The magnetization curve of a spin-(½, ½, 1) Heisenberg strip with three sites, one triangle and one square per cell

Each cell n ∈ ℤ has spins aₙ, bₙ and cₙ of lengths ½, ½ and 1 (ħ = 1), and

H = H₀ − h Sᶻ_total, with H₀ = Σₙ [aₙ·bₙ + aₙ·aₙ₊₁ + aₙ·bₙ₊₁ + bₙ·cₙ + cₙ·cₙ₊₁ + cₙ·aₙ₊₂].

Bound M, the ground state's Sᶻ per cell, for h ≥ 0.

Bounds on energies, M and h are rounded outwards (lower ones down, upper ones up). Widths come from the printed bounds.

Let e(h) be the ground-state energy per cell. At h = 3.5, the translates of

K = 0.25 a₂·b₂ + 0.75 a₃·b₃ + a₂·a₃ + a₂·b₃ + b₂·c₂ + c₁·c₂ + c₁·a₃ − 1.4 aᶻ₂ − 2.1 aᶻ₃ − 2.5 bᶻ₂ − bᶻ₃ − 1.75 cᶻ₁ − 1.75 cᶻ₂

add up to H. The lowest sectors of K begin at −4.303 for total Sᶻ = 0 (36 states), −5.475 for 1 (30), −5.5361 for 2 (17) and −5.333 for 3 (6). So e(3.5) ≥ −5.537.

Below, L ≤ e comes in the same way from clusters of up to eight spins, with the best added operator that cancels between translates. These are separate certificates, which are not printed, and L(3.5) = −5.241 improves on the bound from K. A matrix-product state with ⟨H₀⟩ ≤ ε and magnetization m (both rounded safely) gives e ≤ U = ε − hm, rounded up. Reversing all spins shows that M ≥ 0 for h > 0. A ground state at h is a trial state at h′, so (h′ − h)M ≤ U(h) − L(h′), and the best h′ on each side gives the last column. A cluster certificate proves M = 2 for h > 5.482.

h | ε | m | U | L | proved M
0 | −2.965 | 0 | −2.965 | −3.251 | within ±0.40
0.5 | −2.9216 | 0.1643 | −3.0037 | −3.278 | 0 to 0.57
1 | −2.7739 | 0.361 | −3.1349 | −3.37 | 0 to 0.73
1.5 | −2.5431 | 0.5464 | −3.3627 | −3.565 | 0.08 to 0.89
2 | −2.2523 | 0.7128 | −3.6779 | −3.857 | 0.30 to 1.04
2.5 | −1.8833 | 0.8768 | −4.0753 | −4.243 | 0.51 to 1.17
3 | −1.4265 | 1.0428 | −4.5549 | −4.709 | 0.69 to 1.34
3.5 | −0.8757 | 1.2122 | −5.1184 | −5.241 | 0.87 to 1.47
4 | −0.2229 | 1.3863 | −5.7681 | −5.886 | 1.05 to 1.64
4.5 | 0.5239 | 1.562 | −6.5051 | −6.584 | 1.26 to 1.75
5 | 1.3472 | 1.7353 | −7.3293 | −7.413 | 1.49 to 1.85
5.5 | 2.75 | 2 | −8.25 | −8.25 | 2

The trial magnetization rises at every step of this grid until it saturates.

At h = 2.5, the rows 1.5 and 3.5 give (−3.565 + 4.0753)/1 ≤ M ≤ (−4.0753 + 5.241)/1. That interval depends on the cluster (a run of sites in the order a₁, b₁, c₁, a₂, …) as follows. The row c₁…b₃ beats the −5.537 of K on the same cluster, because K has only simple weights and no other added operator.

best of up to three clusters of each length, by the sum of both L | L(1.5) | L(3.5) | M(2.5) | width, as a part of saturation | time
c₁…b₃ | −4.087 | −5.487 | 0 to 1.42 | 71% | 0.3 s
c₁…c₃ | −3.785 | −5.356 | 0.29 to 1.29 | 50% | 1 s
first table (up to 8 spins) | −3.565 | −5.241 | 0.51 to 1.17 | 33% | 5 s

The rounded table can't prove an exactly flat plateau, but it limits how wide one can be. A state of magnetization M has ⟨H₀⟩ ≥ L + hM for every row of the first table. To be a ground state it must lie at or below every trial energy, which is possible only between the fields listed here for chosen values of M.

M | ⟨H₀⟩ ≥ | lowest h | highest h
0 | −3.251 | 0 | (−2.5431 + 3.251)/0.5464 ≤ 1.30
1 | −1.709 | (−1.709 + 2.2523)/(1 − 0.7128) ≥ 1.89 | (−0.2229 + 1.709)/(1.3863 − 1) ≤ 3.85